A two-dimensional donor in a three-quarter disc: Temple and Lehmann bounds

In effective atomic units, H = −½∇² − 1/r acts in the 2D continuum region r < 6, 0 < φ < 3π/2, with ψ = 0 at r = 6 and ψ = 0 on the flat part of the boundary. The wave function is regular at r = 0. Enclose E, the second level with the angular factor sin(2φ/3). Levels are counted within that sector.

Bounds, including intermediate ones, are rounded outwards (lower ones down, upper ones up). Gaps and percentages come from the printed numbers.

If E < ρ ≤ E₃, the third level, then (H − E)(H − ρ) ≥ 0. That gives Temple's E ≥ ⟨H⟩ − variance/(ρ − ⟨H⟩) whenever ⟨H⟩ < ρ. Removing the wall at r = 6 lowers every level, to the Coulomb level n = 2/3 + 5/2 = 19/6, so E₃ ≥ −1²/(2·(19/6)²) ≥ −0.04987. A share 0.53 of the kinetic energy holds −1/r above its level n = 7/6, −(18/49)/0.53. The other 0.47 sees the empty cavity, whose third level exceeds 1.3, so E₃ ≥ 0.47·1.3 − (18/49)/0.53 ≥ −0.08211. The tangent 1/r ≤ (2/9)/r² + 9/8 turns the empty cavity's Bessel order 2/3 into 0. That function's third positive zero exceeds 8.653, so E₃ ≥ 8.653²/72 − 9/8 ≥ −0.08508. For a higher floor, a polynomial with two nodes whose local energy Hψ/ψ is proved to exceed 0.732 shows that E₃ does too. Rounding down, take ρ = 0.73.

The angular factor is an eigenfunction of the angular Laplacian with eigenvalue −4/9. Put r = 6x and write the radial function as r^(2/3) f(x). On 0 < x < 1,
  Hf = [−3x f″ − 7f′ − 36f]/(216x).
The measure is x^(7/3) dx, and f needs f(1) = 0. The first three basis functions are
  f₁ = 1 − x,  Hf₁ = −(29/216)/x + 1/6
  f₂ = x − x²,  Hf₂ = −(7/216)/x − 2/27 + (1/6)x
  f₃ = x² − x³,  Hf₃ = −5/54 + (1/72)x + (1/6)x²
i, j | ⟨fᵢ, fⱼ⟩ | ⟨fᵢ, Hfⱼ⟩ | ⟨Hfᵢ, Hfⱼ⟩
1, 1 | 27/1040 | −25/4368 | 5819/2177280
1, 2 | 27/1976 | −1/480 | 6817/5660928
2, 2 | 27/3344 | −61/118560 | 3077/4043520
1, 3 | 27/3344 | −83/94848 | 781/1088640
2, 3 | 27/5225 | −7/1043328 | 51371/76826880
3, 3 | 27/7700 | 13/45600 | 504677/676076544

The 2×2 secular equation 2755620ε² + 317034ε − 167827 = 0 has roots −0.31092 and 0.19588 (rounded up), so E ≤ 0.19588. Lehmann's vector, which maximizes the Temple bound, is near
  f = 3f₁ − 8f₂ = 3 − 11x + 8x²,
  Hf = −(31/216)/x + 59/54 − (4/3)x,
with ⟨H⟩ = 71027/431487 ≈ 0.1646 and variance 0.1311. Subtracting 0.1311/0.5654 ≈ 0.2319 gives E ≥ −0.068.
The 3×3 secular equation ε³ − 0.703263ε² − 0.287784ε + 0.0300337 ≈ 0 has roots −0.35300, 0.087857 and 0.96841 (rounded up), so E ≤ 0.087857. Lehmann's vector is near
  f = 5f₁ − 17f₂ + 10f₃ = 5 − 22x + 27x² − 10x³,
  Hf = −(13/108)/x + 7/6 − (97/36)x + (5/3)x²,
with ⟨H⟩ = 51757/554364 ≈ 0.09336 and variance 0.008787. Subtracting 0.008787/0.6366 ≈ 0.01380 gives E ≥ 0.0795.

More polynomials close the gap, which is given relative to Δ = E₃ − E ≈ 0.649:
functions | Ritz upper | Temple with Ritz's vector | Lehmann lower | gap/Δ | seconds
2 | 0.20 | −0.12 | −0.07 | 0.42 | 0.002
3 | 0.0879 | 0.0650 | 0.0800 | 0.012 | 0.004
4 | 0.083347 | 0.083250 | 0.083310 | 5.7e-5 | 0.003
5 | 0.0833401 | 0.0833264 | 0.0833387 | 2.2e-6 | 0.005
7 | 0.083339264660 | 0.083339264454 | 0.083339264585 | 1.2e-10 | 0.007

The lower bound that each floor gives, with three functions:
floor | ρ | Lehmann
free atom | −0.04987 | no bound
shared kinetic energy | −0.08211 | no bound
inverse-square tangent | −0.08508 | no bound
local energy | 0.732 | 0.08005
At ρ = 0.73, raising the lower bound from 0.0800 to 0.083339264585 closes 42% of the 3-function gap.

Local-energy bounds on the same level as the outer wall moves:
outer wall's r | lower | upper
4.2 | 0.48236 | 0.48237
5.4 | 0.16507 | 0.16508
6 | 0.08333 | 0.08334
7.8 | −0.03737 | −0.03736
The level crosses zero between r = 6 and 7.8.